Moment hierarchy for a compass-type model on the frustrated bilayer triangular lattice, K = (−1, −1, −1)

Spins 1/2 with Pauli matrices σ = (X, Y, Z) sit on the infinite frustrated bilayer triangular lattice. Its 2D cell has two sites (A1, A2), and A1(1,0) is A1 shifted by (1,0) cells. Each cell's 13 bonds form three symmetry classes:
class 1, K₁ = −1: x-bonds A1–A1(1,0), A1–A1(0,1), A1–A1(1,−1), A2–A2(1,0), A2–A2(0,1), A2–A2(1,−1) (in a layer, making separate nets)
class 2, K₂ = −1: x-bond A1–A2 (rungs, making dimers)
class 3, K₃ = −1: y-bonds A1–A2(1,0), A1–A2(−1,0), A1–A2(0,1), A1–A2(0,−1), A1–A2(1,−1), A1–A2(−1,1) (diagonals between the layers, making a connected net)
H = Σ K σᵞᵢσᵞⱼ counts each bond once. Here γ is the bond's own axis. Bound the ground-state energy per site, e.

Bounds and proved ranges are rounded outwards (lower ends down, upper ends up). Gaps and percentages come from the printed numbers.

Let k₁, k₂, k₃ be the means of ⟨σᵞσᵞ⟩ over each class. Then e = −3k₁ − 0.5 k₂ − 3k₃. Squares give a first bound. Products are symmetrized, so that anticommuting strings cancel, and a string outside H is bounded by ±1.
Call A1 site 0 and A1(1,0), A1(−1,0), A1(0,1), A1(0,−1), A1(1,−1), A1(−1,1), A2, A2(1,0), A2(−1,0), A2(0,1), A2(0,−1), A2(1,−1), A2(−1,1) sites 1 to 13, with T₁ = X₀X₁+X₀X₂+X₀X₃+X₀X₄+X₀X₅+X₀X₆, T₂ = X₀X₇ and T₃ = Y₀Y₈+Y₀Y₉+Y₀Y₁₀+Y₀Y₁₁+Y₀Y₁₂+Y₀Y₁₃. For V = −8.5 + T₁ + 0.9 T₂ + 0.9 T₃,
  0 ≤ V² = 72.25 − 17T₁ − 15.3 T₂ − 15.3 T₃ + T₁² + 1.8 T₁T₂ + 1.8 T₁T₃ + 0.81 T₂² + 1.62 T₂T₃ + 0.81 T₃².
On average T₁ = 6k₁, T₂ = k₂, T₃ = 6k₃, T₁² ≤ 24 + 12k₁, T₁T₂ ≤ 6, T₁T₃ = 0, T₂² = 1, T₂T₃ = 0 and T₃² ≤ 36, so −90k₁ − 15.3 k₂ − 91.8 k₃ ≥ −137.02.
Multiplying by 0.03268 gives e ≥ −4.47782 + R, with the remainder R = −0.0588 k₁ + 0.000004 k₂ + 0.00003 k₃ (rounded away from zero). Since k₁ ≤ 1, k₂ ≥ −1 and k₃ ≥ −1, R ≥ −0.05884. So e ≥ −4.5367.

Any state bounds e from above. These repeat a unit along the given cell vectors, perhaps with commuting or disjoint gates on top, so that interval arithmetic can evaluate them on the infinite lattice.
optimized unit | repeated by | e ≤
two unentangled spins | (1,0) (0,1) | −3.5 + 10⁻⁶
two spins with 13 commuting gates exp(−iθSᶻSᶻ), one a bond, in local axes | (1,0) (0,1) | −3.6085
one 16-site cluster | (3,−2) (1,2) | −3.5643
one 16-site cluster joined by four 4-site gates | (2,−2) (1,3) | −3.5891

The matrix ⟨P†Q⟩ over any list of operators is positive semidefinite in every state. A ground state averaged over symmetries keeps its energy, so entries can be equated under translations and 24 point operations, and many vanish or coincide by spin symmetries and time reversal. Optimizing over the remaining entries, or moments, is a semidefinite program, whose dual certificate is verified in interval arithmetic. The list is centred on A1, with 1 included, and reach is the sum of an operator's sites' distances from the centre, in bonds. For example, with A1, A1(1,0), A2, A2(1,0) as sites 0 to 3, the matrix's real part includes
P \ Q | X₀ | X₁ | X₂ | iZ₀Y₃
X₀ | 1 | k₁ | k₂ | k₃
X₁ | k₁ | 1 | ⟨X₁X₂⟩ | 0
X₂ | k₂ | ⟨X₁X₂⟩ | 1 | 0
iZ₀Y₃ | k₃ | 0 | 0 | 1

rung | operators added (how many) | moments | e ≥ | relative gap to −3.6085 | uncertified k₁, k₂, k₃ | seconds
1 | X, Y, Z to reach 1 (42); H's own bond strings to reach 1 (13) | 21 | −4.4202 | 22% | 0.76, 0.77, 0.58 | <0.1
2 | X, Y, Z to reach 4 (366); H's own bond strings to reach 3 (127) | 279 | −4.3840 | 21% | 0.77, 0.77, 0.57 | 0.9
3 | other Pauli strings on bonds to reach 2 (440) | 1017 | −3.6328 | 0.67% | 0.94, 0.95, 0.11 | 6
4 | X, Y, Z to reach 6 (762); H's own bond strings to reach 4 (187); other Pauli strings on bonds to reach 3 (1016) | 2755 | −3.6301 | 0.60% | 0.95, 0.95, 0.10 | 61

Starting from rung 3's −3.6328, each group of operators is either dropped or extended by one shell, and the extensions' gains were used to choose rung 4:
operators | e ≥ if dropped | next reach (how many) | moments | e ≥ if extended
X, Y, Z | −3.7040 | 5 (546) | 1083 | −3.6312
H's own bond strings | −3.6328 | 4 (187) | 1187 | −3.6328
other Pauli strings on bonds | −4.3840 | 3 (1016) | 2421 | −3.6312
Dropping other Pauli strings on bonds costs most, 0.7512 or 3091% of that rung's gap.

Rung 4 raises the −4.5367 worked out above to −3.6301, with a separate certificate that isn't printed. So −3.6301 ≤ e ≤ −3.6085, which is 0.1085 to 0.1301 below the unentangled state's −3.5. Diagonalizing 16 sites with periods (3,−2) (1,2) gives an uncertified −3.6352, which the lower bound rules out for the infinite lattice. Minimizing and maximizing a mean under rung 3 and e ≤ −3.6085 bounds it too.
symmetry-averaged mean | rung 4, uncertified | best trial state | proved range
k₁ | 0.950 | 0.968 | 0.854 to 0.984
k₂ | 0.951 | 0.968 | 0.845 to 0.984
k₃ | 0.102 | 0.073 | 0.055 to 0.207

At other values of K₂, rung 3 and a state with commuting gates, its repeating unit and angles chosen afresh for each row, give these bounds, beside the rung's uncertified means:
K₂ | e ≥ | e ≤ | relative gap | k₁ | k₂ | k₃
−1.75 | −3.9911 | −3.9727 | 0.46% | 0.96 | 0.96 | 0.09
−1.5 | −3.8711 | −3.8510 | 0.52% | 0.96 | 0.96 | 0.09
−1.25 | −3.7516 | −3.7296 | 0.59% | 0.95 | 0.95 | 0.10
−0.75 | −3.5153 | −3.4876 | 0.79% | 0.93 | 0.93 | 0.12
−0.5 | −3.4002 | −3.3671 | 0.98% | 0.91 | 0.90 | 0.15
0 | −3.2332 | −3.1273 | 3.4% | 0.46 | 0.00 | 0.62